Building the Kantorovich potential of three electrons on 10 sites of a triangular lattice

A finite lattice model has three electrons, at most one per site. Along two unit vectors at 60°, the sites are A (1,0), B (2,0), C (3,0), D (0,1), E (1,1), F (2,1), G (0,2), H (1,2), J (0,3), K (1,3):

   A B C
  D E F
   G H
    J K

The screened pair energy 120 exp(−r/5)/r is rounded to w = 98, 49, 40, 27, 22 at squared distances r² = 1, 3, 4, 7, 9. The mean occupations are ρ = A 0.5, B 0.15, C 0.4, D 0.5, E 0.2, F 0.25, G 0.3, H 0.15, J 0.1, K 0.45. A plan is a mixture of configurations (lists of occupied sites) with these means, and V is the least mean repulsion of any plan. No quantum state with these occupations has less.

The pair energies are
   B  C  D  E  F  G  H  J  K
A 98 40 98 98 49 49 40 27 22
B    98 49 98 98 40 49 27 27
C       27 49 98 27 40 22 27
D          98 40 98 49 40 27
E             98 98 98 49 40
F                49 98 40 49
G                   98 98 49
H                      98 98
J                         98

Given any potential u on the sites, call a configuration's repulsion minus its sum of u its net energy. If c is the lowest of the 120 net energies, averaging gives V ≥ c + Σ u_i ρ_i. Start from the Hartree potential Σ_{j≠i} w_ij ρ_j, rounded: u = A 145, B 191, C 111, D 150, E 224, F 173, G 169, H 195, J 154, K 99. The lowest is BEJ, with c = 174 − 191 − 224 − 154 = −395, so V ≥ −395 + 448.5 = 53.5.

If every lowest configuration has at most k electrons in a set S, but ρ(S) > k, raising u on S by δ gains δ(ρ(S) − k), until a fuller configuration ties. Each step scans many sets for an S with a large gain. It lists the configurations that are lowest, then one that ties with them soonest and its present net energy. A site written twice counts double, and is raised by 2δ.
1. S = ACGK has ρ = 1.65 but gets none from BEJ. BGK has 2 there, at 116 − 191 − 169 − 99 = −343, so δ = 52/2 = 26. Now u = (171, 191, 137, 150, 224, 173, 195, 195, 154, 125), c = −395, V ≥ 96.4.
2. S = CDFK has ρ = 1.6 but gets at most 1 from BEJ, BGK, CEJ. CEK has 2 there, at 116 − 137 − 224 − 125 = −370, so δ = 25. Now u = (171, 191, 162, 175, 224, 198, 195, 195, 154, 150), c = −420, V ≥ 111.4.
3. S = ADE has ρ = 1.2 but gets at most 1 from BGK, CEJ, CEK. CDE has 2 there, at 174 − 162 − 175 − 224 = −387, so δ = 33. Now u = (204, 191, 162, 208, 257, 198, 195, 195, 154, 150), c = −453, V ≥ 118.
4. S = ABCDGJK has ρ = 2.4 but gets 2 from CDE, CEJ, CEK. BDK has 3 there, at 103 − 191 − 208 − 150 = −446, so δ = 7. Now u = (211, 198, 169, 215, 257, 198, 202, 195, 161, 157), c = −467, V ≥ 120.8.
5. S = ADFHJ has ρ = 1.5 but gets at most 1 from BDK, CDE, CEJ, CEK. AFG has 2 there, at 147 − 211 − 198 − 202 = −464, so δ = 3. Now u = (214, 198, 169, 218, 257, 201, 202, 198, 164, 157), c = −470, V ≥ 122.3.
6. S = ACDFJK has ρ = 2.2 but gets 2 from AFG, BDK, CDE, CEJ. AFJ has 3 there, at 116 − 214 − 201 − 164 = −463, so δ = 7. Now u = (221, 198, 176, 225, 257, 208, 202, 198, 171, 164), c = −484, V ≥ 123.7.
7. S = ADEGHJK has ρ = 2.2 but gets 2 from AFG, AFJ, BDK, CDE, CDK, CEJ, DFJ. AEK has 3 there, at 160 − 221 − 257 − 164 = −482, so δ = 2. Now u = (223, 198, 176, 227, 259, 208, 204, 200, 173, 166), c = −488, V ≥ 124.1.
8. S = ABCH has ρ = 1.2 but gets at most 1 from AEK, AFG, AFJ, BDK, CDE, CDK, CEJ, DFJ. ACG has 2 there, at 116 − 223 − 176 − 204 = −487, so δ = 1. Now u = (224, 199, 177, 227, 259, 208, 204, 201, 173, 166), c = −489, V ≥ 124.3.
9. S = ADDEGGHJJK has ρ = 3.1 but gets 3 from ACG, AEK, AFG, AFJ, BDK, CDE, CDH, CDK, CEJ. CDJ has 4 there, at 89 − 177 − 227 − 173 = −488, so δ = 1. Now u = (225, 199, 177, 229, 260, 208, 206, 202, 175, 167), c = −492, V ≥ 124.4.

The lowest configurations can now be mixed into ρ, and such a plan attains the bound:
probability | configuration | repulsion | sum of u
0.2 | AEK | 98 + 22 + 40 = 160 | 652
0.15 | ACG | 40 + 49 + 27 = 116 | 608
0.15 | AFG | 49 + 49 + 49 = 147 | 639
0.15 | BDK | 49 + 27 + 27 = 103 | 595
0.15 | CDH | 27 + 40 + 49 = 116 | 608
0.1 | CDK | 27 + 27 + 27 = 81 | 573
0.1 | DFJ | 40 + 40 + 40 = 120 | 612
Hence V = 0.2·160 + 0.15·116 + 0.15·147 + 0.15·103 + 0.15·116 + 0.1·81 + 0.1·120 = 124.4, which is 99.7 below the mean field, Σ_{i<j} w_ij ρ_i ρ_j ≈ 224.1. Relative to that 99.7, the gap was 71% initially, 13% after step 2, 2.1% after step 5, 0.30% after step 7 and 0.10% after step 8.

Since c doesn't depend on ρ, the same u is a tangent bound for every other density:
charge moved | tangent bound | exact | an optimal plan
0.1 from A to K | 124.4 − 0.1·58 = 118.6 | 120.2 | 0.2 AFG + 0.15 BDK + 0.15 CDH + 0.15 CDK + 0.1 AEK + 0.1 AGK + 0.05 CEJ + 0.05 CEK + 0.05 DFJ
0.15 from E to D | 124.4 − 0.15·31 = 119.75 | 122.45 | 0.15 ACG + 0.15 ADK + 0.15 AFG + 0.15 BDK + 0.15 CDH + 0.1 CDK + 0.1 DFJ + 0.05 AEK
0.2 from E to C | 124.4 − 0.2·83 = 107.8 | 108.6 | 0.3 CDK + 0.15 ACG + 0.15 AFG + 0.15 BDK + 0.1 ACH + 0.1 AFJ + 0.05 CDH
0.25 from D to A | 124.4 − 0.25·4 = 123.4 | 124.6 | 0.2 AEK + 0.15 ACG + 0.15 ACH + 0.15 AFG + 0.15 BDK + 0.1 AFJ + 0.1 CDK